Positive kernels for the spin-½ chain with Heisenberg couplings 4/(r + 1)² and short-range Heisenberg bonds

Each site n ∈ ℤ has a spin Sₙ of length ½ (ħ = 1), and

H = Σₙ Σᵣ J(r) Sₙ·Sₙ₊ᵣ + Σₙ [−0.25 Sₙ·Sₙ₊₁],

with J(r) = 4/(r + 1)² for every r ≥ 1. Bound the ground-state energy per site, e, with no cut-off on the range.

Bounds are rounded outwards (lower ones down, upper ones up), and each term of a lower bound, such as the self-energy, is rounded down. Gaps and percentages come from the printed numbers.

For a block of ℓ adjacent spins with total spin T, let Q(ℓ) = T² ≥ 0. Summed over positions, it holds each pair at distance r < ℓ with weight 2(ℓ − r), and each Sₙ² with weight ℓ. Since J = 1, 4/9, 1/4, 4/25, 1/9, 4/49, … is convex, the numbers a(ℓ) = [J(ℓ − 1) − 2J(ℓ) + J(ℓ + 1)]/2 are positive: a(4) = 37/1800, a(5) ≈ 0.00971, a(6) ≈ 0.00517, a(7) ≈ 0.00301, …. Per site, the sum of a(ℓ)Q(ℓ) over ℓ ≥ 4 is ½G(0) Sₙ² + Σᵣ G(r) Sₙ·Sₙ₊ᵣ, where G equals J for r ≥ 3 and continues inwards along a straight line, G(2) = 17/50, G(1) = 43/100 and G(0) = 13/25. G is called a positive kernel because this operator is nonnegative. Odd blocks have half-integer spin and Q ≥ 3/4, so it is even at least (3/4)[a(5) + a(7) + …] ≥ 0.0115.

Taking that operator out of H leaves J − G = 57/100 at r = 1 and 47/450 at r = 2, the short-range terms, and the self-energy −(13/50) Sₙ² = −39/200. Apart from that constant, this is the sum of the translates of

K = (4/25) (S₁·S₂ + S₂·S₃) + (47/450) S₁·S₃,

and so at least K's lowest level per site. The sectors of K begin at −241/1800 ≈ −0.1339 for total spin ½ (2 multiplets) and 191/1800 ≈ 0.106 for 3/2 (1). So e ≥ −0.1339 − 0.195 + 0.0115 = −0.3174.

A matrix-product state of bond dimension 24, with blocks of over 49 spins bounded piecewise by Cauchy–Schwarz, gives e ≤ −0.2842. It has ⟨Q(4)⟩ = 0.74, ⟨Q(5)⟩ = 0.79, ⟨Q(6)⟩ = 0.77, ⟨Q(7)⟩ = 0.80 and ⟨Q(12)⟩ = 0.81. Its Σ a(ℓ)[⟨Q(ℓ)⟩ − min Q(ℓ)] over 4 ≤ ℓ ≤ 49 is 0.023, which is 69% of the gap from −0.2842 down to −0.3174.

Using only blocks with ℓ ≥ 6 gives G(0), …, G(4) ≈ 0.2585, 0.2290, 0.1995, 0.1701, 0.1406, so J − G ≈ 0.7710, 0.2449, 0.0799, 0.0194. Sharing each remaining term unevenly among its copies on five spins gives

K = 0.12 S₁·S₂ + 0.1405 S₂·S₃ + 0.1405 S₃·S₄ + 0.12 S₄·S₅ + 0.1 S₁·S₃ + 0.0449 S₂·S₄ + 0.1 S₃·S₅ + 0.03995 S₁·S₄ + 0.03995 S₂·S₅ + 0.0194 S₁·S₅.

The sectors of K begin at −0.20813 for total spin ½, −0.090 for 3/2 and 0.2163 for 5/2. So e ≥ −0.2082 − 0.0970 (self-energy) + 0.0042 (odd blocks) − 0.0001 (rounding of the couplings) = −0.3011.

Below, couplings that fit in a cluster are bounded by minimizing over density matrices with equal left and right marginals. The longer ones are each set to their least value, −0.75 J(r), or absorbed in a kernel that equals J at those distances. It is the straight line, or an optimized one that may hold any squares of weighted sums of 25 adjacent spins and reweight the odd blocks. A gap is the distance to −0.2842 as a fraction of |e| ≈ 0.2842.

spins | ΣJ beyond the cluster | bond by bond | gap | straight line | gap | optimized | gap | its time
3 | 1.1 | −1.185 | 317% | −0.3174 | 12% | −0.315 | 11% | 0.1 s
4 | 0.89 | −1.053 | 271% | −0.3174 | 12% | −0.315 | 11% | 0.1 s
5 | 0.73 | −0.834 | 193% | −0.301 | 5.9% | −0.299 | 5.2% | 0.1 s
6 | 0.61 | −0.797 | 180% | −0.301 | 5.9% | −0.299 | 5.2% | 0.2 s
7 | 0.53 | −0.688 | 142% | −0.2938 | 3.4% | −0.2928 | 3.0% | 0.5 s
8 | 0.47 | −0.667 | 135% | −0.2938 | 3.4% | −0.2928 | 3.0% | 0.3 s
9 | 0.42 | −0.603 | 112% | −0.2904 | 2.2% | −0.2897 | 1.9% | 0.7 s
10 | 0.38 | −0.590 | 108% | −0.2904 | 2.2% | −0.2897 | 1.9% | 6 s

Altogether −0.2897 ≤ e ≤ −0.2842. The lower bound comes from the table's optimized entry for nine spins, by a separate certificate that is not printed. On ten spins the optimized kernel leaves a gap of 0.0055, 56 times smaller than the 0.3058 from bounding far bonds one by one. The kernels there, and the uncertified means of Sₙ·Sₙ₊ᵣ, are:

r | J | straight-line G | optimized G | mean with the optimized G | in the trial state
0 | – | 0.086 | 0.096 | – | –
1 | 1.0 | 0.081 | 0.094 | −0.440 | −0.420
2 | 0.44 | 0.075 | 0.090 | 0.142 | 0.100
3 | 0.25 | 0.070 | 0.085 | −0.118 | −0.072
4 | 0.16 | 0.065 | 0.078 | 0.088 | 0.043
5 | 0.11 | 0.059 | 0.070 | −0.093 | −0.034
6 | 0.082 | 0.054 | 0.062 | 0.088 | 0.022
7 | 0.063 | 0.049 | 0.054 | −0.118 | −0.019
8 | 0.049 | 0.044 | 0.047 | 0.142 | 0.013
9 | 0.040 | 0.038 | 0.039 | −0.440 | −0.011